Whole electrons as constraints: H₂NP⁺ as the P–N bond stretches, (5e, 5o)

The model geometry is planar C2v, with these bond lengths in Å: P–N 1.60; each N–H 1.03. Angle: H1–N–H2 113°. From there P–N is set to r = 1.6, 3.2, 4 and 5.1 Å, the pieces moving rigidly. At each point H is the Coulomb Hamiltonian of 5 electrons in the 5 active orbitals of a ²B₂ CASSCF/cc-pVDZ solution, with 9 inner orbitals (6 a₁, 1 b₁, 2 b₂) kept full. This finite model is defined by its integrals in double precision, and its lower bounds say nothing about the continuum.

The active orbitals are rotated to diagonalize their Löwdin population on one side of the bond, A (N, H1 and H2), assigned to A if that exceeds ½, and made natural within each side. At 5.1 Å, A has orbitals 1, 2 and 3 of these (C2v labels), where outer means beyond the valence shells:
1 (a₁): on N; N 2p 68%, N 2s 30%
2 (b₁): N 2pπ
3 (a₁): outer N p
4 (b₁): P 3pπ
5 (b₂): P 3p

E(r) is H's lowest doublet eigenvalue, in millihartree (mEh) from −396.116 hartree, and the stretching energy is E(5.1 Å) − E(1.6 Å). Do the density-matrix lower bounds share out fractions of an electron, and what does it buy to forbid that?

Energy bounds are rounded outwards (lower ones down, upper ones up). The gaps and percentages that follow come from the printed numbers, and are rounded up where marked ≤.

⟨H⟩ is linear in the one- and two-electron density matrices (the moments), so its minimum under conditions that every state obeys is a lower bound, here certified in interval arithmetic. The minimizing moments are called the optimum. With annihilators a, occupations n = a†a and their total N, ⟨B†B⟩ ≥ 0 for any linear combination B of monomials aa (D), a†a† (Q) or a†a (G). For aaa (T1) or a†aa (T2), the three-electron terms cancel in ⟨B†B + BB†⟩ ≥ 0. With S_z = S = 1/2, the sum rules are ⟨X(N↑ − 3)⟩ = ⟨X(N↓ − 2)⟩ = ⟨XS₊⟩ = 0 for X = 1 or a†a.

A count K, meaning a sum of occupations with integer coefficients, has integer eigenvalues, so ⟨(K − j)(K − j − 1)⟩ ≥ 0 for every whole j. This cut is linear in the moments. It says that if ⟨K⟩ has the fractional part f, then K's variance is at least f(1 − f), where G only asks for 0.

Full CI gives a numerically exact trial state Ψ, and a stretching energy of 196.311 mEh. Each lower bound below is followed by its gap to the trial energy, as a share of that. N_A counts the active electrons on A, and is listed by its mean and variance (rounded and uncertified). A ! marks a variance that no state could have.
r | E ≤ | N_A in Ψ | E ≥ by DQG | its N_A | E ≥ by DQG+T1+T2 | its N_A
1.6 Å | −0.221 | 2.401, 0.604 | −1.757 (0.78%) | 2.399, 0.592 | −0.288 (0.034%) | 2.401, 0.603
3.2 Å | 160.295 | 2.674, 0.226 | 156.94 (1.7%) | 2.666, 0.205 ! | 160.291 (0.0020%) | 2.674, 0.226
4 Å | 185.806 | 3.000, 0.000 | 182.76 (1.6%) | 2.910, 0.001 ! | 185.805 (≤ 0.00051%) | 3.000, 0.000
5.1 Å | 196.090 | 3.000, 0.000 | 187.59 (4.3%) | 2.845, 0.001 ! | 196.089 (≤ 0.00051%) | 3.000, 0.000
So at 5.1 Å, DQG shares the charge between the sides as no state or mixture of states could. (A's number of orbitals is 3 at 5.1 Å but 2 at 1.6 Å and 2 at 3.2 Å, which shifts N_A between rows by itself.)

At 5.1 Å, Ψ has the leading weights |21011⟩ 0.995, |01211⟩ 0.0047 (digits are occupations), and the mean occupations 1.99, 1.00, 0.01, 1.00, 1.00. The DQG optimum has 1.91, 0.93, 0.01, 1.08, 1.08. A search over coefficients 0 and ±1 now adds, at first one at a time, cuts that are violated by over 0.001 (n with no arrow counts both spins). Each line describes the optimum under the cuts above it, only the first few are shown, and a sum marked ≈ was taken before rounding. From DQG, each line's cut is the best of up to six tried, except an opening one for N_A.

From DQG, where E ≥ 187.59:
K = N_A = n₁ + n₂ + n₃ has the mean 1.909 + 0.925 + 0.011 ≈ 2.845 and, from its terms' variances and covariances, the variance 0.096 + 0.073 + 0.020 + 2(−0.075 − 0.020 + 0.000) ≈ 0.001, below 0.845×0.155 = 0.131 (in Ψ, 3.000 and 0.000). Imposing ⟨(K − 2)(K − 3)⟩ ≥ 0 gives E ≥ 195.695, with 95% of the gap closed.
K = n₁↓ + n₂↓ + n₃↑ + n₅ − n₁↑ − n₃↓ has the mean 1.6634 and the variance 0.2190, below 0.6634×0.3366 = 0.2233 (in Ψ, 1.6667 and 0.2224). Imposing ⟨(K − 1)(K − 2)⟩ ≥ 0 gains next to nothing.

At 3.2 Å, the orbitals are 1 [on N, a₁], 2 [N 2pπ, b₁], 3 [P 3pπ, b₁], 4 [P 3p, b₂] and 5 [partly outer, a₁], with the first 2 on A. Ψ has the leading weights |21110⟩ 0.677, |11111⟩ 0.319, |01112⟩ 0.0030, |20210⟩ 0.00096, and the mean occupations 1.67, 1.00, 1.00, 1.00, 0.33. The DQG optimum has 1.67, 0.99, 1.01, 1.00, 0.33.

From DQG, where E ≥ 156.94:
K = N_A = n₁ + n₂ has the mean 2.666 and the variance 0.205, below 0.666×0.334 = 0.222 (in Ψ, 2.674 and 0.226). Imposing ⟨(K − 2)(K − 3)⟩ ≥ 0 gives E ≥ 157.71, with 23% of the gap closed.
K = n₁ + n₂ + n₅↓ has the mean 2.8176 and the variance 0.1446, below 0.8176×0.1824 = 0.1491 (in Ψ, 2.8254 and 0.1448). Imposing ⟨(K − 2)(K − 3)⟩ ≥ 0 gives E ≥ 158.00, with 32% of the gap closed so far.
K = n₃ + n₅↓ has the mean 1.1515 and the variance 0.1266, below 0.1515×0.8485 = 0.1285 (in Ψ, 1.1518 and 0.1294). Imposing ⟨(K − 1)(K − 2)⟩ ≥ 0 gives E ≥ 158.01, with 32% of the gap closed so far.
K = n₁ + n₂ + n₅↑ has the mean 2.8487 and the variance 0.1271, below 0.8487×0.1513 = 0.1284 (in Ψ, 2.8482 and 0.1294). Imposing ⟨(K − 2)(K − 3)⟩ ≥ 0 gives E ≥ 158.04, with 33% of the gap closed so far.

The lower bounds after up to 13 such cuts each (at most 12 a round), with the share of each gap that the cut for N_A alone closes, and that all of them close (– if the search found none violated by over 0.001, or there was no gap):
r | DQG and cuts | N_A alone | all cuts | DQG+T1+T2 and cuts | N_A alone | all cuts
1.6 Å | −1.757 (0.78%) | – | – | −0.288 (0.034%) | – | –
3.2 Å | 158.05 (1.1%) | 23% (E ≥ 157.71) | 33% | 160.291 (0.0020%) | – | –
4 Å | 185.271 (0.27%) | 82% (E ≥ 185.257) | 82% | 185.805 (≤ 0.00051%) | – | –
5.1 Å | 195.697 (0.20%) | 95% (E ≥ 195.695) | 95% | 196.089 (≤ 0.00051%) | – | –

At 5.1 Å, DQG with cuts (2.0 s, the whole search included) is still looser than DQG+T1+T2 without (1.0 s). In this orbital space the stretching energy is at least 187.59 − (−0.221) = 187.811 mEh by DQG, and at least 196.089 − (−0.221) = 196.31 by DQG+T1+T2.